A one-dimensional cluster A₂B₂ with contact forces

The real line holds two bosons A of mass 3 and two bosons B of mass 1. H = Σpᵢ²/2mᵢ + Σgᵢⱼδ(xᵢ − xⱼ) over six pairs (ħ = 1), where g(AA) = −1, g(AB) = −3 and g(BB) = −3. Is A₂B₂ stable, and where is the bottom E of its spectrum?

Decimal bounds, including those on the margin of stability, are rounded outwards (lower ones down, upper ones up). Percentages come from the printed bounds.

A pair of reduced mass μ has the cusp exp(−κ|x|), with κ = −μg: κ(AA) = 1 × 3/2 = 3/2, κ(AB) = 3 × 3/4 = 9/4 and κ(BB) = 3 × 1/2 = 3/2. So A₂ is bound at −½ × 3/2 × 1 = −3/4, AB is bound at −½ × 9/4 × 3 = −27/8 and B₂ is bound at −½ × 3/2 × 3 = −9/4.

Hall–Post: the internal kinetic energy is the sum of the pairs' relative ones with weights (mᵢ + mⱼ)/8, and each weight divides that pair's energy. That gives E ≥ −(3/4)/(3/4) − 4 × (27/8)/(1/2) − (9/4)/(1/4) = −37.

Barta: E is at least the least Hψ/ψ of any positive ψ. The product ψ of the six cusps cancels every δ, and decays in each gap at the rate a = Σκ of the pairs spanning it. With vᵢ = −∂ᵢ ln ψ/mᵢ, the four orderings up to reflection have
ordering | a | v | Hψ/ψ = −Σ½mv² | probability
AABB | 6, 9, 6 | −2, −1, 3, 6 | −6 − 3/2 − 9/2 − 18 = −30 | 5/17
ABAB | 6, 15/2, 6 | −2, −3/2, 1/2, 6 | −6 − 9/8 − 3/8 − 18 = −51/2 | 6/17
ABBA | 6, 15/2, 6 | −2, −3/2, 3/2, 2 | −6 − 9/8 − 9/8 − 6 = −57/4 | 3/17
BAAB | 6, 15/2, 6 | −6, −1/2, 1/2, 6 | −18 − 3/8 − 3/8 − 18 = −147/4 | 3/17
The least value, in BAAB, proves E ≥ −147/4 = −36.7500. The probabilities go as 1/Πa, halved for ABBA and BAAB with no separate mirror image, and averaging gives E ≤ −456/17 ≤ −26.8235.

The v need not be a gradient. Squaring ∂ᵢ + mᵢvᵢ proves E ≥ −max Σ½mv² whenever the separation speeds of two neighbours, before and after their exchange, add up to at least −2g: 2 for AA, 6 for AB and 6 for BB. The optimum rounds to this, with v reversed and negated in mirror images.
ordering | v | Σ½mv²
AABB | −1.94, −0.94, 2.8, 5.8 | 27.7108
ABAB | −2.52, −1.21, 1.05, 5.64 | 27.8162
ABBA | −2.91, −1.5, 1.5, 2.91 | 27.6543
BAAB | −5.19, −0.5, 0.5, 5.19 | 27.6861
In AABB, for instance, AA has 2 × 1 = 2, AB has 3.74 + 2.26 = 6 with ABAB and BB has 2 × 3 = 6. Hence E ≥ −27.8162.

For an upper bound, let the rate in a gap depend freely on the two groups that it separates: a = 6.9 for A–AB₂, 5.6 for B–A₂B, 8.8 for A₂–B₂ and 8.1 for AB–AB.
ordering | probability | v | Σ½mv² | contacts Σga
AABB | 0.3128 | −2.3, −19/30, 3.2, 5.6 | 29.34 | −6.9 − 26.4 − 16.8 = −50.1
ABAB | 0.3399 | −2.3, −1.2, 5/6, 5.6 | 25.38 | −20.7 − 24.3 − 16.8 = −61.8
ABBA | 0.1379 | −2.3, −1.2, 1.2, 2.3 | 17.31 | −20.7 − 24.3 − 20.7 = −65.7
BAAB | 0.2094 | −5.6, −5/6, 5/6, 5.6 | 33.44 | −16.8 − 8.1 − 16.8 = −41.7
The unrounded entries give E ≤ −27.2771, and sums of 3, 8 and 24 such functions, with identical particles told apart and then symmetrized, give −27.3171, −27.4243 and −27.4398 (1.2 s).

Against E ≤ −27.4398, relative gaps are 35% for Hall–Post, 34% for Barta and 1.1% for the unrounded v, whose bound is −27.7334 (10 ms). Uncertified, the optimum's multipliers (and the trial state) give probability 0.326 (0.338) to ABAB, 0.332 (0.321) to AABB and 0.237 (0.216) to BAAB, the trial state's three likeliest orderings, while ⟨δ⟩ is 3.51 (3.73) for AA, 3.58 (3.53) for AB and 3.00 (2.94) for BB.

The same bound on the fragments gives thresholds of at least −12.0136 for A + AB₂, at least −10.0834 for B + A₂B, −27/4 for AB + AB and −3 for A₂ + B₂. So A₂B₂ is stable, by at least 15.4262, or about 56% of |E|.